Choosing N-representability conditions beyond P, Q and G: 6 electrons in 6 orbitals of the molecule O=COCl with its O1–C bond stretched to 3.05 Å

The molecule CHClO₂ (SMILES O=COCl, with its heavy atoms numbered from the left), with its O1–C bond stretched from 1.19 to 3.05 Å. It lies in the xy plane. Bond lengths in Å: C–H 1.11. We keep 6 electrons in 6 delocalized RHF/6-31G orbitals, named by their main parts, and freeze the other 34. Filled in the mean field: 1 = sp(C) + σ(C–H), 2 = pz(O1), 3 = sp(C) − σ(C–H). Empty: 4 = p(O1), 5 = pz(C), 6 = σ*(C–H).

H = Σ h_pq E_pq + ½ Σ (pq|rs)(E_pq E_rs − δ_qr E_ps), where E_pq = a_p†a_q + b_p†b_q, and a and b annihilate up and down electrons. Our bounds are for this finite model, defined by these rounded integrals, with h_pq = h_qp, (pq|rs) = (qp|rs) = (rs|pq) and all others zero. Repulsion integrals under 2 were replaced by their mean field. All energies are in millihartree.
h11 = −2644, h22 = −2054, h33 = −2294, h44 = −2083, h55 = −2098, h66 = −1691, h13 = −55, h14 = 21, h16 = −232, h25 = −1, h34 = 20, h36 = 59, h46 = −12
(11|11) = 658, (11|22) = 156, (11|33) = 470, (11|44) = 167, (11|55) = 498, (11|66) = 613, (22|22) = 801, (22|33) = 197, (22|44) = 716, (22|55) = 165, (22|66) = 150, (33|33) = 585, (33|44) = 213, (33|55) = 503, (33|66) = 454, (44|44) = 790, (44|55) = 177, (44|66) = 159, (55|55) = 577, (55|66) = 469, (66|66) = 632
(13|13) = 67, (15|15) = 63, (16|16) = 133, (24|24) = 40, (34|34) = 11, (35|35) = 45, (36|36) = 57, (46|46) = 2, (56|56) = 27
(11|13) = −45, (11|14) = −6, (11|16) = 46, (11|25) = 2, (11|34) = −37, (11|36) = 30, (11|46) = −15, (22|13) = 20, (22|14) = 5, (22|16) = 11, (22|25) = −8, (22|34) = 47, (22|36) = −11, (22|46) = 18, (33|13) = 60, (33|14) = −14, (33|16) = 69, (33|25) = 2, (33|34) = −44, (33|36) = −57, (44|13) = 23, (44|14) = 5, (44|16) = 13, (44|25) = −6, (44|34) = 52, (44|36) = −12, (44|46) = 21, (55|13) = 31, (55|14) = −13, (55|16) = 108, (55|25) = 3, (55|34) = −40, (55|36) = −40, (55|46) = −4, (66|13) = −61, (66|14) = −2, (66|16) = 2, (66|25) = 2, (66|34) = −36, (66|36) = 33, (66|46) = −14
(13|14) = −8, (13|16) = 41, (13|34) = −5, (13|36) = −26, (13|46) = 3, (14|16) = −9, (14|34) = 2, (14|36) = 3, (15|35) = 33, (15|45) = −6, (15|56) = 34, (16|34) = −8, (16|36) = −53, (16|46) = 4, (23|24) = 3, (34|36) = 4, (34|46) = 2, (35|45) = −6, (35|56) = 9, (36|46) = −7, (45|56) = −2

How cheaply can we bound the energy E of the lowest singlet to within 1.5? The variational 2-RDM (two-electron reduced density matrix) lower bound, or bootstrap, is a semidefinite program. Its unknowns are the one- and two-body moments (expectation values), and it minimizes ⟨H⟩ under conditions that the true state meets. The moments that it finds, the minimizer, need not be those of any state. They can be taken real, and averaged over spin rotations and the changes of orbitals' signs that leave H unchanged. We start with the sum rules ⟨N⟩ = 6, ⟨E_pq N⟩ = 6⟨E_pq⟩ and ⟨S²⟩ = 0, and with ⟨O†O⟩ ≥ 0 for every O that removes two electrons (the P condition), adds two (Q) or moves one (G). At each step we try further conditions, going on to larger ones, up to a limit, if none gains much. We shortlist them by their results, and from that list keep the cheapest that meets the target, or else the cheapest that gains at least three quarters as much as the best.

For orbital 1, say, α1 = a1†a1, β1 = b1†b1, α1′ = 1 − α1, n1 = E11, m1 = 2 − n1, q1 = n1 − 1, S1 is its spin, and z1, s1 and d1 project on zero, single and double occupation. A configuration lists the number of electrons in each orbital. The upper bound comes from a truncated configuration-interaction (CI) trial state, here CI in the configurations 211110, 212010, 112110, 011112, 111111, 210210, 110112, 012111, 221100, 211011, 210111 and 111210, at −8856.98. Its main configurations, with their weights rounded down, are 211110 94.2%, 212010 3.2%, 112110 0.97%, 011112 0.59%, 111111 0.27%, 210210 0.22%. We build several such states with the help of full CI, which is affordable here, and pick one with a small error. Full CI also guides the search, by showing how much is left to gain. Numbers are computed in floating point unless they are called proved. Proved bounds are rounded outwards. Unproved energies and gains can be off by 1 in their last digit, as we round them so that they add up. Working uses the printed numbers, an expectation value given without working uses the unrounded moments, and a 0 may be a small number rounded.

Step 1. P, Q and G give −8868.40, which leaves a gap of 11.42. We show a few of the moments, rounded, in units of 10⁻⁴. We mostly pick ones that differ a lot from the trial state's, or that a test below depends on.
moment | meaning | trial state | minimizer
q5 | excess electrons in pz(C) | −8 | −1814
s5 | pz(C) singly occupied | 9992 | 8104
m1q5 | holes in orbital 1 times excess electrons in pz(C) | 0 | 263
q2q3 | excess electrons in pz(O1) times excess electrons in orbital 3 | 0 | 1208
S4·S5 | spin correlation of p(O1) and pz(C) | −4826 | −2725
E32² | a pair from pz(O1) to orbital 3 | 0 | 494
E42² | a pair from pz(O1) to p(O1) | 0 | −1476
Against the trial state, the minimizer changes the terms of H that move no electrons by +19.5. Among the others, it saves most on moving a pair from pz(O1) to p(O1) (−5.9), then an electron from orbital 3 to p(O1) (−5.6), then a pair from orbital 1 to σ*(C–H) (−5.1).

To find the numbered tests, we scan thousands of simple inequalities at the minimizer, and pick a few that it breaks, favouring short ones with a large estimated gain.

(1) An orbital that is empty or doubly occupied acts as a spin ½ (Anderson's pseudospin), which adding a pair flips. W = ¼[(n2 − 1)(n3 − 1) + (E23² + E32²)] is a product of the pseudospins of pz(O1) and orbital 3. It is ¼ or −¾ if neither is singly occupied, and otherwise 0. So W ≤ ¼(1 − s2).
⟨¼(1 − s2) − W⟩ = ⟨¼ − ¼ s2 − ¼ q2q3 − ½ E32²⟩ = 2500 − ¼(8541) − ¼(1208) − ½(494) ≈ −184, which is impossible. The trial state gives 1.9.

(2) An odd number of electrons in orbital 1 leaves a net spin. With Y = m1 − 2 q5 − 1 and T = S1 − 2 S6, Y + 2Tz is odd, so its square is at least 1, and averaging over rotations gives 3Y² + 4T² ≥ 3.
⟨Y²⟩ = ⟨5 − m1 + 4 q5 + 2 z1 − 4 s5 − 4 m1q5⟩ = 50000 − 402 + 4(−1814) + 2(162) − 4(8104) − 4(263) = 9198
⟨T²⟩ = ⟨¾ s1 + 3 s6 − 4 S1·S6⟩ = ¾(78) + 3(19) − 4(−1) = 119.5
⟨3Y² + 4T² − 3⟩ = 3(9198) + 4(119.5) − 30000 = −1928, which is impossible. The trial state gives 501. Mixing in 1928/2429 ≈ 79% of the trial state would repair it, so alone it can close at most that much of the gap.

(3) X = m1 − q5 − n6, or 3 less the electrons in orbital 1, pz(C) and σ*(C–H), takes integer values, so X² ≥ X.
⟨X⟩ = ⟨m1 − q5 − n6⟩ = 402 − (−1814) − 284 = 1932
⟨X²⟩ = ⟨1 + m1 + n6 + 2 z1 − s5 + 2 d6 − 2 m1q5 − 2 m1n6 + 2 q5n6⟩ = 10000 + 402 + 284 + 2(162) − 8104 + 2(132) − 2(263) − 2(522) + 2(−15) = 1570
⟨½X(X − 1)⟩ = ½(1570) − ½(1932) = −181, which is impossible. The trial state gives 22.4.

Erdahl's T1 condition is ⟨O†O + OO†⟩ ≥ 0 for any sum O of products of three annihilators. The three-body terms cancel. T2 is like T1, but for products of a creator followed by two annihilators. Braces limit O to some orbitals. Three sets in braces give the orbitals for each of O's three factors. Doublet or quartet limits O to that spin. We can ask that a few orbitals have a positive reduced density matrix, with only the electron numbers and spins that the other orbitals can complete. Its higher moments are new unknowns, shared with any other condition on those orbitals.
A condition's cost is its number of Lagrange multipliers: one for an equation or inequality, and r(r + 1)/2 for each spin block with r rows, which makes 2034 for P, Q and G. Its least eigenvalue is that of its matrix at the current minimizer, in the moments' units, with a row for each distinct product of operators. Its gain is the rise in the bound when we add it and solve again. A density matrix has a row for each allowed state. Higher moments are chosen to make the least eigenvalue as large as possible, even where kept conditions share them.
To search for good orbitals for a type of condition, we estimate the gains of many choices, solve with up to three of the most promising, and list the best. Other candidates may just take the orbitals of a numbered test. In all we solve with 16 conditions, and list 11.
condition | cost | least eigenvalue | gain
(1) alone | 1 | – | 0.17
(2) alone | 1 | – | 0.49
(3) alone | 1 | – | 0.96
(1) for every choice of orbitals | 30 | – | 0.17
T1 on {1,5,6} | 37 | −98 | 2.53
doublet T1 on {2,3}{2,4}{4,5} | 78 | −1035 | 1.99
density matrix of {1,5,6} | 105 | −6.5 | 3.19
(2) for every choice of orbitals | 120 | – | 0.49
quartet T2 on {1,3,5}†{2,4,5}{3,4,5} | 171 | −499 | 2.18
T1 on {2,5}{4,5}{1,2,3} | 218 | −670 | 2.72
quartet T2 on {2,3,4,5} | 300 | −1019 | 2.79
We keep T1 on {1,5,6}, and the gap falls to 8.89.

Step 2.
moment | meaning | trial state | minimizer
s5 | pz(C) singly occupied | 9992 | 7953
S2·S5 | spin correlation of pz(O1) and pz(C) | −5038 | −5194
S4·S5 | spin correlation of p(O1) and pz(C) | −4826 | −2654
E42² | a pair from pz(O1) to p(O1) | 0 | −1763
E32E54 | electrons from pz(O1) to orbital 3 and from p(O1) to pz(C) | −50 | 3178

(4) W = 3 S2·S5 − 5 S3·S5 vanishes unless pz(C) has an unpaired electron. If only orbital 2 has one too, W ≥ −9/4, and if only 3 has, W ≥ −5/4. If both have, W is −½ in the quartet and −3 or 4 in the doublets. So W ≥ −3 s5.
⟨3 s5 + 3 S2·S5 − 5 S3·S5⟩ = 3(7953) + 3(−5194) − 5(1915) = −1298, which is impossible. The trial state gives 3061. So alone it can close at most 1298/4359 ≈ 30% of the gap.

(5) This tests the amplitude for moving two electrons from pz(O1) and p(O1) to orbital 3 and pz(C) with the T1 operators u = a2b2a4, v = a2a3b5 and w = b2a3a5, writing (u,v) for ⟨u†v + vu†⟩.
(u,u) = ⟨α2β2α4 + α2′β2′α4′⟩ = ⟨½ − ½ s2 + ½ q2q4⟩ = 5000 − ½(8260) + ½(−1770) = −15, which is already impossible
(v,v) = ⟨α2α3β5 + α2′α3′β5′⟩ = ⟨¼ + ¼ q2q3 + ¼ q2q5 + ¼ q3q5 + ⅓ S2·S3 − ⅓ S2·S5 − ⅓ S3·S5⟩ = 2500 + ¼(1291) + ¼(−1421) + ¼(−1842) + ⅓(−2778) − ⅓(−5194) − ⅓(1915) = 2174
(w,w) = ⟨β2α3α5 + β2′α3′α5′⟩ = ⟨¼ + ¼ q2q3 + ¼ q2q5 + ¼ q3q5 − ⅓ S2·S3 − ⅓ S2·S5 + ⅓ S3·S5⟩ = 2500 + ¼(1291) + ¼(−1421) + ¼(−1842) − ⅓(−2778) − ⅓(−5194) + ⅓(1915) ≈ 5303
(u,v) = ⟨−a3†b5†b2a4⟩ = ⟨−⅙ E32E54 − ⅓ E52E34⟩ = −⅙(3178) − ⅓(−3136) ≈ 516
(u,w) = ⟨−a3†a5†a4a2⟩ = ⟨−⅙ E32E54 + ⅙ E52E34⟩ = −⅙(3178) + ⅙(−3136) ≈ −1052
(v,w) = ⟨−a2†b5†b2a5⟩ = ⟨⅔ S2·S5⟩ = ⅔(−5194) ≈ −3463
For O = 2u + v + w, (O,O) = 4(−15) + 2174 + 5303 + 4(516) + 4(−1052) + 2(−3463) = −1653, which is impossible. The trial state gives 1653.

We solve with 19 conditions, and list 9.
condition | cost | least eigenvalue | gain
(4) alone | 1 | – | 0.14
(5) with any coefficients | 6 | −276 | 0.58
T1 on {2}{2,3}{4,5} | 24 | −410 | 0.59
T1 on {2,3,4} | 37 | −800 | 0.64
quartet T2 on {1,2,3,4}†{2,5}{4,5} | 78 | −589 | 1.54
density matrix of {1,5,6} | 105 | −1.2 | 0.66
quartet T2 on {2,3,4,5} | 300 | −951 | 2.66
T1 on {2,5}{1,2,3}{2,3,4} | 345 | −649 | 2.98
doublet T1 on {2,3}{1,2,5}{3,4,5} | 351 | −618 | 2.47
We keep quartet T2 on {2,3,4,5}, and the gap falls to 6.23.

Step 3.
moment | meaning | trial state | minimizer
q5 | excess electrons in pz(C) | −8 | −1165
s5 | pz(C) singly occupied | 9992 | 8785
q5n6 | excess electrons in pz(C) times electrons in σ*(C–H) | 0 | −112
E42² | a pair from pz(O1) to p(O1) | 0 | −843
E61² | a pair from orbital 1 to σ*(C–H) | −1495 | −1695

(6) An odd number of electrons in orbital 1 and σ*(C–H) leaves a net spin. With Y = m1 − 2 q5 − n6 − 1 and T = S1 − S6, Y + 2Tz is odd, so 3Y² + 4T² ≥ 3.
⟨Y²⟩ = ⟨5 − m1 + 4 q5 + 3 n6 + 2 z1 − 4 s5 + 2 d6 − 4 m1q5 − 2 m1n6 + 4 q5n6⟩ = 50000 − 367 + 4(−1165) + 3(250) + 2(120) − 4(8785) + 2(114) − 4(45) − 2(421) + 4(−112) = 9581
⟨T²⟩ = ⟨¾ s1 + ¾ s6 − 2 S1·S6⟩ = ¾(127) + ¾(22) − 2(6) ≈ 100
⟨3Y² + 4T² − 3⟩ = 3(9581) + 4(100) − 30000 = −857, which is impossible. The trial state gives 403.

We solve with 16 conditions, and list 7.
condition | cost | least eigenvalue | gain
(6) for every choice of orbitals | 60 | – | 0.14
doublet T1 on {3,5}{5,6}{1,3,5} | 91 | −36 | 0.56
quartet T2 on {1,3}†{1,3,4,5}{2,3,4,5} | 210 | −37 | 0.43
T1 on {1,3,5,6} | 220 | −45 | 1.31
quartet T2 on {1,3,5,6} | 300 | −38 | 0.46
T1 on {2,5}{1,2,3}{2,3,4} | 345 | −60 | 0.62
T1 on {1,5,6}{1,5,6}{3,4,5,6} | 379 | −48 | 2.55
We keep T1 on {1,5,6}{1,5,6}{3,4,5,6}, and the gap falls to 3.68.

Step 4.
moment | meaning | trial state | minimizer
q5 | excess electrons in pz(C) | −8 | −1016
s5 | pz(C) singly occupied | 9992 | 8959
E42² | a pair from pz(O1) to p(O1) | 0 | −738
E52m1 | an electron from pz(O1) to pz(C), times holes in orbital 1 | 0 | 130
E52n6 | an electron from pz(O1) to pz(C), times electrons in σ*(C–H) | 0 | −127
Against the trial state, the minimizer changes the terms of H that move no electrons by +10.8. Among the others, it saves most on moving a pair from pz(O1) to p(O1) (−3.0), then an electron from orbital 3 to p(O1) (−2.1), then a pair from orbital 1 to σ*(C–H) (−1.6).

(7) This tests the amplitude for moving an electron from pz(O1) to pz(C) with the T2 operators u = b2†a1a6, v = b5†a1a6 and w = b6†a2a6.
(u,u) = ⟨α1β2′α6 + α1′β2α6′⟩ = ⟨¼ m1 + ¼ n6 + ¼ m1q2 − ¼ m1n6 − ¼ q2n6 + ⅓ S1·S2 + ⅓ S1·S6 + ⅓ S2·S6⟩ = 5
(v,v) = ⟨α1β5′α6 + α1′β5α6′⟩ = ⟨¼ m1 + ¼ n6 + ¼ m1q5 − ¼ m1n6 − ¼ q5n6 + ⅓ S1·S5 + ⅓ S1·S6 + ⅓ S5·S6⟩ = 54
(w,w) = ⟨α2α6β6′ + α2′α6′β6⟩ = ⟨½ n6 − d6 + ⅔ S2·S6⟩ = 15
(u,v) = ⟨b5†b2α1′ − b5†b2α6⟩ = ⟨⅓ E52m1 − ⅓ E52n6 − ⅙ E51E12 − ⅙ E62E56⟩ = 70
(u,w) = ⟨−a1†b6†b2a2⟩ = ⟨−½ E12E62⟩ = 23
(v,w) = ⟨−a1†b6†b5a2⟩ = ⟨−⅓ E12E65 − ⅙ E62E15⟩ = 0
For O = 2u − v − w, (O,O) = 4(5) + 54 + 15 − 4(70) − 4(23) + 2(0) = −283, which is impossible. The trial state gives 113. So alone it can close at most 283/396 ≈ 71% of the gap.

T2′ extends T2 by letting each of its two squares add its own single annihilators, on any of the same orbitals, to O.
We solve with 26 conditions, and list 11.
condition | cost | least eigenvalue | gain
(7) alone | 1 | – | 0.03
T1 on {2,4,5} | 37 | −45 | 0.04
quartet T2 on {1,2,6} | 45 | −23 | 0.01
T2 on {2,5,6}†{6}{1,2} | 99 | −50 | 0.04
T1 on {2,4}{2,4}{1,3,4,6} | 111 | −60 | 0.10
quartet T2 on {1,2,3,4,6}†{2,4}{3,4} | 120 | −20 | 0.08
doublet T1 on {2,5}{1,2,3,4}{1,2,3,4} | 406 | −61 | 0.46
density matrices of {1,3,4}, {1,3,6}, {2,3,4} and {3,4,6} | 420 | −6.0 | 1.47
quartet T2 on {1,3,4,6}†{1,3,4,5}{2,3,4,5} | 820 | −57 | 0.26
T1 on {1,3,4,5,6} | 875 | −44 | 0.60
T2′ on {1,3,4,6}†{1,6}{1,3,6} | 898 | −25 | 0.29
We keep the density matrices of {1,3,4}, {1,3,6}, {2,3,4} and {3,4,6}, and the gap falls to 2.21.

Step 5.
moment | meaning | trial state | minimizer
q5 | excess electrons in pz(C) | −8 | −183
s5 | pz(C) singly occupied | 9992 | 9812
q2q4 | excess electrons in pz(O1) times excess electrons in p(O1) | 0 | −97
E43 | an electron from orbital 3 to p(O1) | 1572 | 1735
E64E25 | electrons from p(O1) to σ*(C–H) and from pz(C) to pz(O1) | 0 | −708

(8) This tests the amplitude for moving an electron from pz(O1) to pz(C) with the T1 operators u = a2b2a4, v = a2b2a3, w = a2a3b5 and x = b2a4a5.
(u,u) = ⟨α2β2α4 + α2′β2′α4′⟩ = ⟨½ − ½ s2 + ½ q2q4⟩ = 11
(v,v) = ⟨α2β2α3 + α2′β2′α3′⟩ = ⟨½ − ½ s2 + ½ q2q3⟩ = 75
(w,w) = ⟨α2α3β5 + α2′α3′β5′⟩ = ⟨¼ + ¼ q2q3 + ¼ q2q5 + ¼ q3q5 + ⅓ S2·S3 − ⅓ S2·S5 − ⅓ S3·S5⟩ = 1957
(x,x) = ⟨β2α4α5 + β2′α4′α5′⟩ = ⟨¼ + ¼ q2q4 + ¼ q2q5 + ¼ q4q5 − ⅓ S2·S4 − ⅓ S2·S5 + ⅓ S4·S5⟩ = 1972
(u,v) = ⟨−a4†a3 + a4†a3α2 + a4†a3β2⟩ = ⟨½ E43q2⟩ = 4
(u,w) = ⟨−a3†b5†b2a4⟩ = ⟨−⅙ E32E54 − ⅓ E52E34⟩ = 109
(u,x) = ⟨−a5†a2 + a5†a2β2 + a5†a2α4⟩ = ⟨⅙ E52 − ½ E52m2 + ⅙ E52q4 − ⅙ E42E54⟩ = 170
(v,w) = ⟨b5†b2 − b5†b2α2 − b5†b2α3⟩ = ⟨−⅓ E52 + ½ E52m2 − ⅓ E52q3 − ⅙ E32E53⟩ = −160
(v,x) = ⟨−a4†a5†a3a2⟩ = ⟨−⅙ E42E53 + ⅙ E52E43⟩ = −99
(w,x) = 0
For O = 14u − 4v − w − x, (O,O) = 196(11) + 16(75) + 1957 + 1972 − 112(4) − 28(109) − 28(170) + 8(−160) + 8(−99) + 2(0) = −3047, which is impossible. The trial state gives 3062.

(9) This tests the amplitude for moving two electrons from p(O1) and pz(C) to pz(O1) and σ*(C–H) with the T2 operators u = b6†a5a6, v = b4†a2a6 and w = b6†a2a4.
(u,u) = ⟨α5α6β6′ + α5′α6′β6⟩ = ⟨½ n6 − d6 + ⅔ S5·S6⟩ = 8
(v,v) = ⟨α2β4′α6 + α2′β4α6′⟩ = ⟨¼ − ¼ q2 + ¼ q4 − ¼ q2q4 + ¼ q2n6 − ¼ q4n6 + ⅓ S2·S4 + ⅓ S2·S6 + ⅓ S4·S6⟩ = 3184
(w,w) = ⟨α2α4β6′ + α2′α4′β6⟩ = ⟨¼ + ¼ q2 + ¼ q4 + ¼ q2q4 − ¼ q2n6 − ¼ q4n6 + ⅓ S2·S4 + ⅓ S2·S6 + ⅓ S4·S6⟩ = 3156
(u,v) = ⟨−a2†b6†b4a5⟩ = ⟨−⅙ E24E65 − ⅓ E64E25⟩ = 216
(u,w) = ⟨a5†a6†a4a2⟩ = ⟨⅙ E52E64 − ⅙ E62E54⟩ = −214
(v,w) = ⟨−a6†b6†b4a4⟩ = ⟨−½ E64²⟩ = −1
For O = 20u − v + w, (O,O) = 400(8) + 3184 + 3156 − 40(216) + 40(−214) − 2(−1) = −7658, which is impossible. The trial state gives 12029.

We solve with 23 conditions, and list 11.
condition | cost | least eigenvalue | gain
T1 on {2}{2,5}{3,4} | 24 | −17 | 0.07
T2 on {4,6}†{2,5}{4,6} | 172 | −33 | 0.02
T1 on {1,3,4,6} | 220 | −21 | 0.17
T1 on {2}{1,3,4}{1,2,5,6} | 246 | −34 | 0.11
doublet T1 on {1,2}{2,4,5}{2,4,6} | 300 | −52 | 0.07
quartet T2 on {3,4,5,6}†{2,5,6}{4,5,6} | 300 | −29 | 0.03
quartet T2 on {2,4,5,6} | 300 | −29 | 0.03
density matrix of {2,3,4,5} | 860 | −0.97 | 0.23
T1 on {1,3,4,5,6} | 875 | −23 | 0.24
density matrices of {1,3,4,6} and {1,3,5,6} | 1720 | −0.86 | 0.60
T2′ on {1,2,4,6}†{2,4,5}{2,4,6} | 2511 | −42 | 0.04
We keep the density matrices of {1,3,4,6} and {1,3,5,6}, and the gap falls to 1.61.

Step 6.
moment | meaning | trial state | minimizer
q3q5 | excess electrons in orbital 3 times excess electrons in pz(C) | 0 | −57
S2·S3 | spin correlation of pz(O1) and orbital 3 | −4780 | −4557
S4·S5 | spin correlation of p(O1) and pz(C) | −4826 | −4601
E43 | an electron from orbital 3 to p(O1) | 1572 | 1701
E52E34 | electrons from pz(O1) to pz(C) and from p(O1) to orbital 3 | 101 | −876

(10) This tests the amplitude for moving two electrons from pz(O1) and p(O1) to orbital 3 and pz(C) with the T1 operators u = a3a5b5, v = a2b2a4 and w = a2a4b5.
(u,u) = ⟨α3α5β5 + α3′α5′β5′⟩ = ⟨½ − ½ s5 + ½ q3q5⟩ = 12
(v,v) = ⟨α2β2α4 + α2′β2′α4′⟩ = ⟨½ − ½ s2 + ½ q2q4⟩ = 12
(w,w) = ⟨α2α4β5 + α2′α4′β5′⟩ = ⟨¼ + ¼ q2q4 + ¼ q2q5 + ¼ q4q5 + ⅓ S2·S4 − ⅓ S2·S5 − ⅓ S4·S5⟩ = 6538
(u,v) = 0
(u,w) = ⟨a3†a5†a4a2⟩ = ⟨⅙ E32E54 − ⅙ E52E34⟩ = 300
(v,w) = ⟨b5†b2 − b5†b2α2 − b5†b2α4⟩ = ⟨−⅓ E52 + ½ E52m2 − ⅓ E52q4 − ⅙ E42E54⟩ = −234
For O = 18u − 14v − w, (O,O) = 324(12) + 196(12) + 6538 − 504(0) − 36(300) + 28(−234) = −4574, which is impossible. The trial state gives 6421. So alone it can close at most 4574/10995 ≈ 42% of the gap.

We solve with 10 conditions, and list 6.
condition | cost | least eigenvalue | gain
(10) alone | 1 | – | 0.07
T1 on {2,3,4,5} | 220 | −16 | 0.12
density matrix of {2,3,4,5} | 860 | −1.0 | 0.31
T1 on {1,3,4,5,6} | 875 | −8.3 | 0.05
quartet T2 on {1,2,3,4,5} | 1275 | −32 | 0.08
doublet T1 | 2485 | −103 | 0.37
The last addition has raised the gain of the density matrix of {2,3,4,5} from 0.23 to 0.31. We keep T1 on {2,3,4,5}, and the gap falls to 1.49.

These six additions cost 3076, and meet the target. Leaving out each addition in turn would lose 0.00, 0.00, 0.20, 0.45, 0.64 and 0.12. So quartet T2 on {2,3,4,5}, the costliest that the target can spare, could now be dropped, which would save 300 and leave a gap of 1.49. For comparison, P, Q and G would leave 2.43 with all of T1 at a cost of 2695, or 2.52 with all of T2′ at a cost of 30201.

For the conditions that we kept, the Lagrange multipliers write H as a constant plus terms with nonnegative expectation values (a sum-of-squares certificate, too long to print). Rounding them and the trial state, checking in exact arithmetic and rounding the result outwards proves −8858.48 ≤ E ≤ −8856.98.
Evaluating the certificate in the trial state shows where the remaining gap is, rounded so as to add up: 0.03 in P, 0.11 in Q, 0.40 in G, 0.13 in T1 on {1,5,6}{1,5,6}{3,4,5,6}, 0.20 in the density matrices of {1,3,4}, {1,3,6}, {2,3,4} and {3,4,6}, 0.47 in the density matrices of {1,3,4,6} and {1,3,5,6} and 0.15 in T1 on {2,3,4,5}. The other conditions have under 0.01 each. Full CI gives −8857.91, so 0.93 of the gap is the trial state's own error.